Gap of a frustration-free condensate with 4 modes

N bosons with annihilators a, b, c, d have the Hamiltonian H/N, where H = B₁†B₁ + B₂†B₂ + B₃†B₃ + 2B₄†B₄ + B₅†B₅ + B₆†B₆ + B₇†B₇ and
B₁ = 2a² − bd
B₂ = ab − 2cd
B₃ = ab − 2d²
B₄ = 4ac − b²
B₅ = 2ac − bc
B₆ = ac − d²
B₇ = bc − 2cd
Bound the least nonzero level Δ as N → ∞.

All bounds are rounded outwards (lower ones down, upper ones up). The percentage width comes from the printed bounds.

H is a sum of positive terms hᵢⱼ, one for each pair of particles. On monomials in the creation operators it acts by differentiation, and is an integer matrix. Two particles: H = [[8,−2], [−4,1]] on a²,bd; H = [[2,0,0,0,−2,−4], [0,37,−16,−2,0,−2], [0,−8,4,0,0,0], [0,−2,0,2,−2,0], [−2,0,0,−2,8,0], [−2,−1,0,0,0,10]] on ab,ac,b²,bc,cd,d²; and H = 0 on any other pair. So a pair term has norm at most 40.661.

Upper bounds. A condensate φ on which every B vanishes has zero energy. Move one boson to an eigenvector of the weighted sum of ∇B∇Bᵀ/|φ|². That state is an eigenstate of H/N up to an error of order 1/√N, so each nonzero eigenvalue x is at least Δ. For example, by amplitudes a:b:c:d,
0:0:1:0 has [[37,−2,0,0], [−2,2,0,−2], [0,0,0,0], [0,−2,0,8]], x(x³ − 47x² + 378x − 412) = 0, so Δ ≤ 1.292.
1:2:1:1 has [[61,−34,29,−22], [−34,37,−34,−6], [29,−34,37,2], [−22,−6,2,32]]/7, x(49x³ − 1169x² + 6526x − 6152) = 0, so Δ ≤ 1.180.

Lower bounds. H² sums products of pair terms that coincide (≥ 0), share one particle (T) or are disjoint (R ≥ 0). If T + tR ≥ κH for n particles and some fixed t, averaging over the n-subsets of N particles gives T + tR(n − 3)/(N − 3) ≥ κH(N − 2)/(n − 2). For large N the left side is at most H², so Δ ≥ κ/(n − 2).

Lower bounds on Δ as n grows. Knabe's version uses only the n-particle gap ε and the pair term's norm, and the other columns are κ/(n − 2):
n | largest matrix | gap ε of H ≥ | Knabe (ε − 40.661)/(n − 2) | t = 0 | t = 1 | t = 100 | seconds
3 | 19 | 0.862 | none | fails (≈ −6.2) | fails (≈ −6.2) | fails (≈ −6.2) | 0.02
4 | 34 | 2.266 | none | fails (≈ −3.4) | fails (≈ −2.4) | 0.319 | 0.03
5 | 55 | 3.683 | none | fails (≈ −2.0) | fails (≈ −0.75) | 1.06 | 0.04
7 | 119 | 6.122 | none | fails (≈ −0.64) | 0.300 | 1.153 | 0.07
10 | 285 | 9.714 | none | 0.155 | 0.650 | 1.166 | 0.4

So 1.166 ≤ Δ ≤ 1.180, a width of 1.2% of the upper bound. A worst state (uncertified) at n = 10, t = 100 has mean composition 15:52:18:15%, against 14.3:57.1:14.3:14.3% for the best condensate above.